Temple's bound by hand for the lowest S level of charges −3, −1, +6 with masses 2, 1, ∞

Particles 1, 2 and 3 have charges −3, −1, +6 and masses 2, 1, ∞, and move in continuous space. With ħ = 1,
H = p₁²/4 + p₂²/2 − 18/r₁ − 6/r₂ + 3/r₁₂,
where r₁ and r₂ are measured from particle 3.
The S sector has L = 0 and even parity. Its continuum starts at E∞ = −324, the 1s energy of the pair (1, 3). Enclose its lowest level E₁ with a single exponential, relative to the binding energy B = E∞ − E₁.

Bounds are rounded outwards (lower ones down, upper ones up). Gaps and the final percentages come from the printed numbers.

The next level. Removing the positive term 3/r₁₂ lowers the first levels to −342 (1s1s), −328.5 (1s2s), −326 (1s3s) and −325.125 (1s4s). On 1s1s, 1s2s and 1s3s, r₁₂ has the matrix D ≈ [0.25449, −0.092194, −0.040120; −0.092194, 1.0011, −0.30819; −0.040120, −0.30819, 2.2505], and by Cauchy–Schwarz 1/r₁₂ is at least the operator that is D⁻¹ on them and 0 elsewhere (Bazley's projection). Adding 3D⁻¹ to their energies gives [−329.6960, 1.2535, 0.3910; 1.2535, −325.2437, 0.4683; 0.3910, 0.4683, −324.5959], with eigenvalues −330.037, −325.325 and −324.173. 1s4s and the higher states stay put, so, rounding down, E₂ ≥ −325.33. With no level in between, (H − E₁)(H + 325.33) ≥ 0, which is Temple's E₁ ≥ ⟨H⟩ − σ²/(−325.33 − ⟨H⟩) for a state with ⟨H⟩ < −325.33 and variance σ².

An uncorrelated function. Take φ = exp(−36r₁ − r₂), with θᵢ the angle at particle i:
Hφ/φ = −324.5 − 5/r₂ + 3/r₁₂.
Here ⟨1/r₂⟩ = 1 and ⟨1/r₁₂⟩ = 50580/50653, so ⟨H⟩ ≈ −324.5000 − 5.0000 + 2.9957 = −326.5043, which rounds up to −326.504. Also ⟨1/r₁₂²⟩ ≈ 1.982, ⟨1/r₂²⟩ = 2 and ⟨1/(r₂r₁₂)⟩ = 2628/1369. The covariances of 1/r₂ and 1/r₁₂ are
[1.00, 0.921; 0.921, 0.985].
Weighted by the coefficients in Hφ/φ, the diagonal gives 25.00 + 8.87 and the cross terms −27.63, so σ² ≈ 6.24. Subtracting 6.24/1.174 gives −331.82 ≤ E₁ ≤ −326.504.

For scale, a separate calculation with 111 Hylleraas terms gives −328.6333 ≤ E₁ ≤ −328.6308, whose upper end gives B ≈ 4.63. These are several choices of exp(−αr₁ − βr₂ + γr₁₂), some tuned on a coarse grid:
choice | α, β, γ | E₁ ≤ | σ² | E₁ ≥ | gap/B
hydrogenic | 36, 6, 0 | −324.68 | 264 | none, as ⟨H⟩ > −325.33 | –
tuned for ⟨H⟩ at γ = 0 | 36, 3.2, 0 | −328.60 | 31.5 | −338.24 | 2.1
tuned for Temple at γ = 0 | 36, 1, 0 | −326.504 | 6.24 | −331.82 | 1.1
tuned for ⟨H⟩ | 36, 3.2, 0.1 | −328.61 | 26.4 | −336.66 | 1.7
tuned for Temple | 36, 1, 0 | −326.504 | 6.24 | −331.82 | 1.1
exact cusps | 36, 6, 2 | −327.34 | 418 | −536 | 45

One more term, ψ = (1 + t f) exp(−36r₁ − r₂), with t chosen for the lower bound:
f | t | E₁ ≤ | σ² | E₁ ≥ | gap/B
r₂ | 0.25 | −326.131 | 4.427 | −331.66 | 1.2
The table leaves out f = r₁₂, r₁₂², r₁r₂ cos θ₃, (r₁ − r₂)², r₁r₂, r₁, r₂² and (r₁₂ − r₂), each of which removes under 3% of the lower bound's error. For f = r₂, in Lehmann's form, E₁ ≥ −325.33 + ‖(H + 325.33)ψ‖²/⟨ψ|H + 325.33|ψ⟩ ≈ −325.33 − (7.614 + 8.089t + 2.940t²)/(1.174 + 1.510t + 0.01001t²), which at t = 0.25 is at least −331.66.

Measured from −328.6308, that function's upper bound is 54% of B higher and its lower bound 65% lower, against 290% without repulsion. Bazley's small matrix itself gives E₁ ≥ −330.04, which is 30% lower, and so beats every Temple bound from these one- and two-term functions.